Hydrogen in a magic-angle cone with a harmonic potential and a Neumann wall: local-energy bounds

In atomic units, H = −½∇² − 1/r + ½r² acts in the 3D continuum region r < 1.5, cos θ > 1/√3, with ∂ψ/∂r = 0 at r = 1.5 and ψ = 0 on the cone. Bound E, the lowest level with the angular factor 3cos²θ − 1, from both sides. Levels are counted within that sector.

Bounds are rounded outwards (lower ones down, upper ones up). Gaps come from the printed numbers.

The angular factor is an eigenfunction of the angular Laplacian with eigenvalue −6. Put r = 1.5x and write the radial function as r² f(x). On 0 < x < 1,
  Hf = [−16x f″ − 96f′ − (48 − 81x³)f]/(72x).
The boundary condition is f′(1) = −2f(1). If f > 0 inside, E lies between the extremes of the local energy e = Hf/f (Barta). For e to stay finite, f needs f′(0) = −½f(0) (the cusp).

For f = a₀ + a₁x + a₂x² that means a₀ + 2a₁ = 0 and 2a₀ + 3a₁ + 4a₂ = 0, so f = 8 − 4x − x². Then e = (416 + 48x + 648x² − 324x³ − 81x⁴)/(576 − 288x − 72x²), which is least at x = 0 and greatest at x = 1, so 13/18 ≤ E ≤ 707/216.

Degree 3 allows:
  f = 4 − 2x − 3x² + 2x³,
  f′ = −2 − 6x + 6x²,
  f″ = −6 + 12x,
  72x·Hf = 768x − 624x² + 228x³ − 162x⁴ − 243x⁵ + 162x⁶,
  e = (256 − 208x + 76x² − 54x³ − 81x⁴ + 54x⁵)/(96 − 48x − 72x² + 48x³).
Expand both polynomials in x^j(1 − x)^(5 − j):
j | numerator | denominator | ratio
0 | 256 | 96 | 2.67
1 | 1072 | 432 | 2.48
2 | 1804 | 696 | 2.59
3 | 1486 | 504 | 2.95
4 | 487 | 168 | 2.90
5 | 43 | 24 | 1.79
The denominators are positive, so f has no other zero and e is a weighted mean of the ratios. Rows 5 and 3 prove 1.79 ≤ E ≤ 2.95.

Degree 6 does better:
  f = 22 − 11x − 15x² + 7x³ + 8x⁴ − 6x⁵ + x⁶,
  f′ = −11 − 30x + 21x² + 32x³ − 30x⁴ + 6x⁵,
  f″ = −30 + 42x + 96x² − 120x³ + 30x⁴,
  72x·Hf = 3888x − 1968x² − 3162x³ + 3525x⁴ − 1983x⁵ + 519x⁶ + 648x⁷ − 486x⁸ + 81x⁹,
  e = (1296 − 656x − 1054x² + 1175x³ − 661x⁴ + 173x⁵ + 216x⁶ − 162x⁷ + 27x⁸)/(528 − 264x − 360x² + 168x³ + 192x⁴ − 144x⁵ + 24x⁶).
Expand both polynomials in x^j(1 − x)^(8 − j):
j | numerator | denominator | ratio
0 | 1296 | 528 | 2.4545
1 | 9712 | 3960 | 2.4525
2 | 30642 | 12576 | 2.4365
3 | 53651 | 22032 | 2.4351
4 | 57164 | 23352 | 2.4479
5 | 37815 | 15432 | 2.4504
6 | 15221 | 6264 | 2.4299
7 | 3472 | 1440 | 2.4111
8 | 354 | 144 | 2.4583
Rows 7 and 8, rounded outwards, prove 2.4111 ≤ E ≤ 2.4584. Subdivision sharpens that to 2.4320 ≤ E ≤ 2.4584, with e least near x = 0.85.

The next level in the sector is Δ ≈ 8.58 higher. Polynomials fitted to flatten e about a numerical solution's energy, checked exactly, give:
degree | lower | upper | gap/Δ | seconds
4 | 2.33 | 2.54 | 0.024 | 0.007
6 | 2.4363 | 2.4404 | 4.8e-4 | 0.01
8 | 2.438359 | 2.438411 | 6.1e-6 | 0.01
10 | 2.43838446 | 2.43838474 | 3.3e-8 | 0.02

At E ≈ 2.438 the eigenfunction's series begins 1 − 0.5x − 0.677x² + 0.313x³ + 0.321x⁴ − 0.139x⁵, and f/22 begins 1 − 0.5x − 0.682x² + 0.318x³ + 0.364x⁴ − 0.273x⁵. The printed f of degree 6 has ⟨r⟩ ≈ 1.232, against 1.232 for the eigenfunction (both uncertified). Its bounds are 0.0031 Δ apart, while its mean energy is only 7.7e-8 Δ above E (from unrounded values).

Local-energy bounds on the same level as the outer wall moves:
outer wall's r | lower | upper
1.05 | 4.2699 | 4.2700
1.35 | 2.7816 | 2.7817
1.5 | 2.4383 | 2.4384
1.95 | 2.1339 | 2.1340